The best shape of cluster for the mass-imbalanced Hubbard model on the square tube at n = 1

Spin-½ electrons move on an infinite one-dimensional lattice with sites A, B, C and D in each cell. Each cell's bonds, with the far end's cell offset in brackets, are of two types:
  α (legs): A–A(1), B–B(1), C–C(1), D–D(1), with t↑ = 1, t↓ = 0.6
  β (rungs): A–B, A–D, B–C, C–D, with t↑ = 1.5, t↓ = 0.9
Each site has four bonds.

  H = Σ_bonds [−t↑ T↑_ij − t↓ T↓_ij] + Σ_sites (U/2) q_i²,

with T↑_ij = c†_i↑ c_j↑ + h.c., T↓_ij = c†_i↓ c_j↓ + h.c. and q_i = n_i − 1. Here U = 3. There is n = 1 electron per site, with any magnetization, and e is the ground-state energy per site.

Which of these clusters of six sites gives the highest lower bound on e? Sites are named by position, so B1 is site B of cell 1.
  (a) A0 B0 A1 A2 A3 A4
  (b) A0 A1 B1 D1 A2 A3
  (c) A0 C0 A1 B1 C1 B2
  (d) A0 B0 A1 D1 A2 B2
  (e) A0 B0 A1 B1 C1 C2
  (f) A0 B0 A1 B1 C1 A2
  (g) A0 B0 A1 B1 A2 B2
  (h) A0 B0 C0 A1 B1 C1
  (i) A0 B0 C0 D0 A1 B1

Bounds are rounded outwards (lower ones down, upper ones up). Gaps come from the printed numbers.

Averaging a ground state over the lattice's symmetries keeps its energy and gives equivalent terms equal means. All sites are equivalent. So if a cluster operator h has the same total coefficient, for each type of term, as one cell of H − μ Σ q_i, then 4e = ⟨h⟩, which is at least the lowest level λ of h over all sectors of particle number and Sᶻ. Each bound has its own best μ, and a cluster's means refer to a mixture of the lowest states of h with the right density. A cell has four α bonds and four β bonds, so with the sites numbered as listed, equal weights are:
cluster | bonds | shape | weight of a bond (α, β) | of a site
(a) | α 13 34 45 56, β 12 | path | 1, 4 | 2/3
(b) | α 12 25 56, β 23 24 | tree | 4/3, 2 | 2/3
(c) | α 13 25 46, β 34 45 | tree | 4/3, 2 | 2/3
(d) | α 13 35, β 12 34 56 | tree | 2, 4/3 | 2/3
(e) | α 13 24 56, β 12 34 45 | 4-ring, two dangling sites | 4/3, 4/3 | 2/3
(f) | α 13 24 36, β 12 34 45 | 4-ring, two dangling sites | 4/3, 4/3 | 2/3
(g) | α 13 24 35 46, β 12 34 56 | two 4-rings | 1, 4/3 | 2/3
(h) | α 14 25 36, β 12 23 45 56 | two 4-rings | 4/3, 1 | 2/3
(i) | α 15 26, β 12 14 23 34 56 | two 4-rings | 2, 4/5 | 2/3

Upper bounds come from trial states. Uncorrelated sites, filled at random so as to minimize just the on-site terms, have energy 0. A Hartree–Fock state in a doubled cell (local spins up to 0.25, hardly any net spin, densities that differ by up to 0.09 on equivalent sites) gives e ≤ −0.9948. Matrix-product states of bond dimension 16, 40 and 100 give e ≤ −0.9427, −1.0310 and −1.0614. A gap is the distance from a lower bound to −1.0614, relative to the energy 1.0614 gained over the uncorrelated sites.

Each bound is at its best μ. N lists the particle numbers in one optimal mixture, with uncertified probabilities.
cluster | equal weights | optimized weights | gap | N | seconds
(a) | −2.7087 | −2.2241 | 110% | 4 (0.05), 5 (0.06), 6 (0.80), 7 (0.01), 8 (0.08) | 3
(b) | −1.8784 | −1.4232 | 34% | 3 (0.012), 4 (0.042), 5 (0.166), 6 (0.558), 7 (0.166), 8 (0.042), 9 (0.012), others (0.002) | 2
(c) | −1.9351 | −1.6989 | 60% | 5 (0.14), 6 (0.72), 7 (0.14) | 1
(d) | −2.1041 | −1.9998 | 88% | 5 (0.033), 6 (0.933), 7 (0.034) | 1
(e) | −1.7636 | −1.5120 | 42% | 5 (0.123), 6 (0.754), 7 (0.123) | 2
(f) | −1.8379 | −1.5184 | 43% | 5 (0.13), 6 (0.74), 7 (0.13) | 2
(g) | −1.7781 | −1.7748 | 67% | 6 | 0.8
(h) | −1.5844 | −1.4903 | 40% | 6 | 0.9
(i) | −1.6987 | −1.4345 | 35% | 6 | 1

Cluster (b) is best after optimization, while with equal weights (h) is best. More bonds do not settle it: (g) has 7, against 5 in (b). Reweighting helps (a) most, by 0.4846.

The weights of (a), at μ = 0, round to
  h = −2.4 T↓_13 − 3.6 T↓_12 − 4 T↑_13 − 6 T↑_12 + 5.02 q_1² + 1.19 q_2² − 0.21 q_3².
With 0, 1, 2, … electrons the lowest levels are about 6.00, −4.42, −8.898, −8.898, −8.898, −8.898, −8.898, −8.898, −8.898, −8.898, −8.898, −4.42, 6.00. The proved minimum gives e ≥ −8.8980/4 = −2.2245. A separate certificate, not shown, has less rounded coefficients, and its own minimum over all particle numbers gives −2.2241.

The weights of (i), at μ = 0, round to
  h = −2.4(T↓_15 + T↓_26)/2 − 1.63 T↓_12 − 0.67(T↓_14 + T↓_23)/2 − 0.14 T↓_34 − 1.16 T↓_56 − 4(T↑_15 + T↑_26)/2 − 2.61 T↑_12 − 1.38(T↑_14 + T↑_23)/2 − 0.27 T↑_34 − 1.74 T↑_56 + 3.89(q_1² + q_2²)/2 − 0.06(q_3² + q_4²)/2 + 2.17(q_5² + q_6²)/2.
The levels are about 6.00, 0.07, −3.45, −4.59, −5.43, −5.65, −5.738, −5.65, −5.43, −4.59, −3.45, 0.07, 6.00. The proved minimum gives e ≥ −5.7379/4 ≥ −1.4345.

For (b), at μ = 0, h is the sum over rows of the coefficient times the average of the operators.
operators | equal share | mean at equal shares (uncertified) | optimized coefficient, rounded
T↑_ij on α bonds, total −4:
  T↑_12 | 1/3 | 0.27 | −2
  T↑_25 | 1/3 | 0.22 | −2
  T↑_56 | 1/3 | 0.89 | 0
T↓_ij on α bonds, total −2.4:
  T↓_12 | 1/3 | 0.25 | −1.2
  T↓_25 | 1/3 | 0.21 | −1.2
  T↓_56 | 1/3 | 0.89 | 0
q_i², total 6:
  q_1² | 1/6 | 0.06 | 0
  q_2² | 1/6 | 0.45 | 6
  q_3², q_4² | 1/3 | 0.29 | 0
  q_5² | 1/6 | 0.31 | 0
  q_6² | 1/6 | 0.29 | 0
The terms that leave no choice add −6(T↑_23 + T↑_24)/2 − 3.6(T↓_23 + T↓_24)/2.
The levels are about 6.00, −2.92, −5.693, −5.693, −5.693, −5.693, −5.693, −5.693, −5.693, −5.693, −5.693, −2.92, 6.00. The proved minimum gives e ≥ −5.6926/4 ≥ −1.4232. Equal weights let ⟨T↓_56⟩ exceed ⟨T↓_25⟩ by 0.68, and the optimum brings both to about 0.37. Site 6 ends up unused.

The gap 0.3618 of (b) splits among the terms of H by the difference of their uncertified means:
term | coefficient per site | mean in the bound | in the best trial state | part of the gap
T↑_ij on α bonds | −1 | 0.368 | 0.281 | 0.087
T↓_ij on α bonds | −0.6 | 0.368 | 0.274 | 0.056
T↑_ij on β bonds | −1.5 | 0.552 | 0.467 | 0.128
T↓_ij on β bonds | −0.9 | 0.552 | 0.461 | 0.082
q_i² | 1.5 | 0.327 | 0.333 | 0.009

Two shapes can share H, each adding its own λ. Pairing (b) with (i) gives −1.3977, and pairing it with (a), (c), (d), (e), (f), (g) or (h) gains nothing at this precision.

Result: −1.3977 ≤ e ≤ −1.0614, a gap of 32%. The lower bound comes from pairing (b) with (i), by a separate certificate that is not shown. The best mean-field energy found, −0.9948, is too high by 0.0666 to 0.4029.

With U tripled, the optimized bounds become (a) −1.3618, (b) −0.7604, (c) −0.9230, (d) −1.1848, (e) −0.8386, (f) −0.8172, (g) −1.0735, (h) −0.7783 and (i) −0.7870, so the lead is unchanged.